A parabolic quantum dot with Rashba coupling in a magnetic field

An electron in the continuum plane has H = ½π² + 2r² + ½(σ_xπ_y − σ_yπ_x), with π = p + 1.5(−y, x) for a field B = 3, Pauli matrices σ and ħ = m = e = 1. Enclose E, the lowest level with J = L_z + σ_z/2 = −1/2.

Bounds, including intermediate ones, are rounded outwards (lower ones down, upper ones up). Relative gaps and percentages come from the printed numbers.

The Fock–Darwin frequencies are Ω = √(4 + 2.25) = 2.5 and Ω ± B/2 = 4 and 1. With n₊ and n₋ circular quanta, L_z = n₊ − n₋ and the energy is 2.5 + 4n₊ + n₋. The coupling raises n₊ while turning ↑ to ↓, with the squared element (0.5·4)²(n₊ + 1)/2.5 = 1.6(n₊ + 1), and raises n₋ while turning ↓ to ↑, with 0.1(n₋ + 1). The sector is a chain with energies aᵢ and bonds bᵢ from i to i + 1:
i | n₊, n₋, spin | aᵢ | bᵢ²
0 | 0, 0, ↓ | 2.5 | 0.1
1 | 0, 1, ↑ | 3.5 | 1.6
2 | 1, 1, ↓ | 7.5 | 0.2
3 | 1, 2, ↑ | 8.5 | 3.2
4 | 2, 2, ↓ | 12.5 | 0.3
5 | 2, 3, ↑ | 13.5 | 4.8
6 | 3, 3, ↓ | 17.5 | 0.4

Read as a gauge field, the coupling costs 0.25, and the diamagnetic inequality gives H ≥ 2 − 0.25 = 1.75. Completing a square on each mode instead leaves 2.5 − 0.4 for ↑ and 2.5 − 0.1 for ↓, so H ≥ 2.1.

Cutting the chain gives upper bounds. For lower bounds, Cauchy–Schwarz trades each bond b of the tail for shifts −w and −b²/w of its two sites. If the tail then stays above ε, there are at most as many levels below ε as negative pivots dᵢ = aᵢ − ε − bᵢ²/dᵢ₊₁.

Keep 3 sites, with w alternating between 0.035 and 0.32 from b₂ on. Site 3 becomes 8.5 − 0.32 − 0.2/0.035 ≥ 2.46571, and site 4 becomes 12.5 − 0.035 − 3.2/0.32 ≥ 2.46500. Every two sites these rise by 2.1 and 0. At ε = 2.37641:
  d₂ = 5.12359 − 0.035 ≈ 5.08859
  d₁ = 1.12359 − 1.6/5.08859 ≈ 0.809161
  d₀ = 0.12359 − 0.1/0.809161 ≈ 0.0000052
With no negative pivots, E ≥ 2.37641. The plain cut at ε = 2.37670 has
  d₂ = 5.1233
  d₁ = 1.1233 − 1.6/5.1233 ≈ 0.8110013
  d₀ = 0.1233 − 0.1/0.8110013 ≈ −0.0000044
With one negative pivot, E ≤ 2.37670.

Keep 5 sites, with w alternating between 0.028 and 0.32 from b₄ on. Site 5 becomes 13.5 − 0.32 − 0.3/0.028 ≥ 2.465714285, and site 6 becomes 17.5 − 0.028 − 4.8/0.32 ≥ 2.472000000. Every two sites these rise by 1.4 and 0. At ε = 2.376419000:
  d₄ = 10.123581 − 0.028 ≈ 10.095581
  d₃ = 6.123581 − 3.2/10.095581 ≈ 5.806610634
  d₂ = 5.123581 − 0.2/5.806610634 ≈ 5.0891374989
  d₁ = 1.123581 − 1.6/5.0891374989 ≈ 0.80918587895
  d₀ = 0.123581 − 0.1/0.80918587895 ≈ 0.00000000013
With no negative pivots, E ≥ 2.376419000. The plain cut at ε = 2.376419043 has
  d₄ = 10.123580957
  d₃ = 6.123580957 − 3.2/10.123581 ≈ 5.8074873
  d₂ = 5.123580957 − 0.2/5.8074873 ≈ 5.089142655
  d₁ = 1.123580957 − 1.6/5.089142655 ≈ 0.8091861545
  d₀ = 0.123580957 − 0.1/0.8091861545 ≈ −0.00000000079
With one negative pivot, E ≤ 2.376419043.

In exact arithmetic, with gaps relative to the oscillator energy 2.5:
sites | first w | lower | upper | relative gap | seconds
1 | 0.13 | 2.36 | 2.51 | 0.060 | 0.03
2 | 0.32 | 2.375 | 2.409 | 0.014 | 0.04
3 | 0.035 | 2.37641 | 2.37670 | 1.2e-4 | 0.04
4 | 0.32 | 2.376418 | 2.376434 | 6.4e-6 | 0.05
5 | 0.028 | 2.376419000 | 2.376419043 | 1.7e-8 | 0.04

The eigenstate's weights on sites 0 to 4 are about 0.8604, 0.1314, 0.0081, 4.8e-5 and 1.5e-6 (uncertified). They give ⟨σ_z⟩ ≈ −0.737. Second-order perturbation theory from site 0 gives 2.5 − 0.1/1 ≈ 2.4000, which is above the best upper bound by 0.94% of 2.5.

The lowest level at six values of J:
J | without the coupling | lower | upper
3/2 | 6.5 | 5.81425 | 5.81426
1/2 | 2.5 | 2.13202 | 2.13203
−1/2 | 2.5 | 2.37641 | 2.37642
−3/2 | 3.5 | 3.28026 | 3.28027
−5/2 | 4.5 | 4.19868 | 4.19869
−7/2 | 5.5 | 5.12653 | 5.12654
Of these, J = 1/2 is the lowest. Any other J has n₊ ≥ 2 or n₋ ≥ 4, so its quanta carry at least 4. Completing squares with a share 0.3 of that energy absorbs the coupling, and leaves at least 2.5 + 0.7·4 + min(−0.4/0.3, −0.1/0.3) ≥ 3.966, so J = 1/2 is the ground state.